The dipole moment μ_z of 2H-isoindole from energy bounds alone

2H-Isoindole, C₈H₇N, has the SMILES c1ccc2c[nH]cc2c1, whose order numbers its heavy atoms. It is held planar, with these (y, z) in Å and their images under y → −y: C1 (−0.72, −2.09), C3 (1.43, −0.92), C4 (0.73, 0.32), C5 (1.14, 1.65), N6 (0, 2.42). Hydrogens lie on the outer bisectors, with C–H = 1.09 Å and N–H = 1.01 Å. Ĥ is the Coulomb Hamiltonian of 8 of its 10 valence π electrons (54 electrons in all are frozen) in 8 orbitals: π₂² π₃² π₄² π₅² of Hartree–Fock (RHF) in 6-31G, and the 4 virtual π combinations closest to the STO-3G space. Its rounded integrals define a finite-basis problem, not the continuum one. Energies are in mEh, with totals counted from E(RHF) = −361.310 Eh. The Fock levels are π₂ −464 (19% each on C1 and C2), π₃ −367 (20% each on C3 and C9), π₄ −317 (22% each on C4 and C8), π₅ −248 (26% each on C5 and C7), π₆ 187 (19% each on C3 and C9), π₇ 286 (23% each on C1 and C2), π₈ 328 (17% each on C5 and C7) and π₉ 484 (19% each on C4 and C8). Percentages are uncertified weights of orbitals on atoms and, below, of vectors in excitations i → a of the RHF determinant (only the largest are listed).

ψ is the lowest of 900 ¹A₁ states (in C₂v), and A is the dipole moment μ_z, Σqz over all charges q, about the centre of nuclear charge (in D). Operators are projected on these states. Enclose ⟨A⟩ in ψ from the concavity of the lowest energy of Ĥ + λA, using a sharp floor under the second level and these trial states, found anew at each λ in fixed orbitals: configuration interaction with at most a given number of unpaired electrons, the seniority. Bounds are rounded outwards. Widths are taken from the printed bounds; other table entries, intermediate steps and diagnostics use unrounded values.

As exceptions, the worked example's bounds on ⟨A⟩, its δ, each λ* and ratios quoted in the text come from the printed numbers. The Ritz bound U is rounded up, and Temple's L down.

Shell by shell, RHF gives −5.291 (frozen electrons) + 2×3.209 (π₂) + 2×0.813 (π₃) + 2×0.861 (π₄) − 2×0.974 (π₅) ≈ 2.53. A's spectrum lies between A₋ = −48 and A₊ = 55. With ψ as a trial state, the lowest ¹A₁ level of Ĥ + λ(A − 2.5) obeys E₀(λ) ≤ E₀(0) + λ(⟨A⟩ − 2.5). So ⟨A⟩ is enclosed by a Ritz bound U ≥ E₀(0) and Temple's L = E − σ²/(β − E) ≤ E₀(±λ), where E and σ are a trial state's mean energy and spread. β is the second level (at λ = 0, 41% π₄ → π₆) rounded down, and is proved by an untimed Cholesky factorization after lifting the lowest state. λ is in mEh per D.

Seniority 2 (310 functions) has U = −27.4. At λ = 20, L = −107.05 − 197.62²/(72 + 107.05) ≈ −325.2, so ⟨A⟩ ≥ 2.5 + (−325.2 + 27.4)/20 ≈ −13. At λ = −20, L = −103.39 − 196.44²/(86 + 103.39) ≈ −307.2, so ⟨A⟩ ≤ 2.5 + (−27.4 + 307.2)/20 ≈ 17.
λ | E | σ | β | L | ⟨A⟩
−50 | −437.5 | 268 | −375 | −1589.6 | ≤ 34
−20 | −103.4 | 196 | 86 | −307.2 | ≤ 17
−10 | −46.2 | 213 | 144 | −284.2 | ≤ 29
−5 | −31.7 | 219 | 156 | −288.1 | ≤ 55
0 | −27.4 | 222 | 158 | −292.3 | –
5 | −33.5 | 219 | 152 | −291.7 | ≥ −51
10 | −49.5 | 212 | 136 | −292.3 | ≥ −24
20 | −107.1 | 198 | 72 | −325.2 | ≥ −13
50 | −447.8 | 271 | −366 | −1344.4 | ≥ −24

Summed over excited states, the uncertified curvature −E₀″(0) is χ = 2×2.58²/356 (21% π₂ → π₆) + 2×5.54²/378 (26% π₅ → π₇) + 2×3.90²/398 (21% π₅² → π₆²) + … ≈ 0.297. If the uncertainty δ = U − L(0) = 264.9 and χ stayed constant, ±λ would give a width of 2δ/λ + χλ, which is least, 25, at λ* = √(529.8/0.297) ≈ 42. Of the actual 30, rounding aside, about 58% comes from the errors of L, 22% from curvature and the rest from the error of U.

For each trial space, trying round λ in a range set by λ*, the excitation gap and A's spread, and with the width in units of 0.320, the distance from RHF's 2.526 to the uncertified true 2.206:
trial | dimension | ms each | δ | λ* | best λ tried | lower | upper | width
RHF | 1 | <0.1 | 420 | 53 | ±10 | A₋ | 55 | 320
seniority 0 | 70 | 0.4 | 290 | 44 | ±10 | −37 | 39 | 240
seniority 2 | 310 | 5 | 260 | 42 | ±20 | −13 | 17 | 94
seniority 4 | 766 | 57 | 8.9 | 7.7 | 10, −5 | −0.5 | 4.7 | 16
seniority 6 | 886 | 65 | 5.0 | 5.8 | ±5 | 0.5 | 4.0 | 11

From seniority 2 to seniority 6, δ shrinks 52-fold and the width 8.6-fold. Every interval contains the RHF value, 2.53, so the direction of the correlation shift is not decided. ⟨A⟩ is positive, as seniority 6 is the first to prove. Of the uncertified shift, −0.320, changes of occupation (chiefly π₃ −0.056, π₄ −0.054, π₅ −0.094, π₆ +0.100 and π₇ +0.058) supply 0.078. The other −0.398 is off-diagonal, A_pq times the density matrix, with its largest terms from π₄–π₆ (2×4.69×(−0.0290) ≈ −0.27), π₂–π₄ (2×6.23×(−0.0146) ≈ −0.18) and π₃–π₅ (2×5.88×(−0.0145) ≈ −0.17).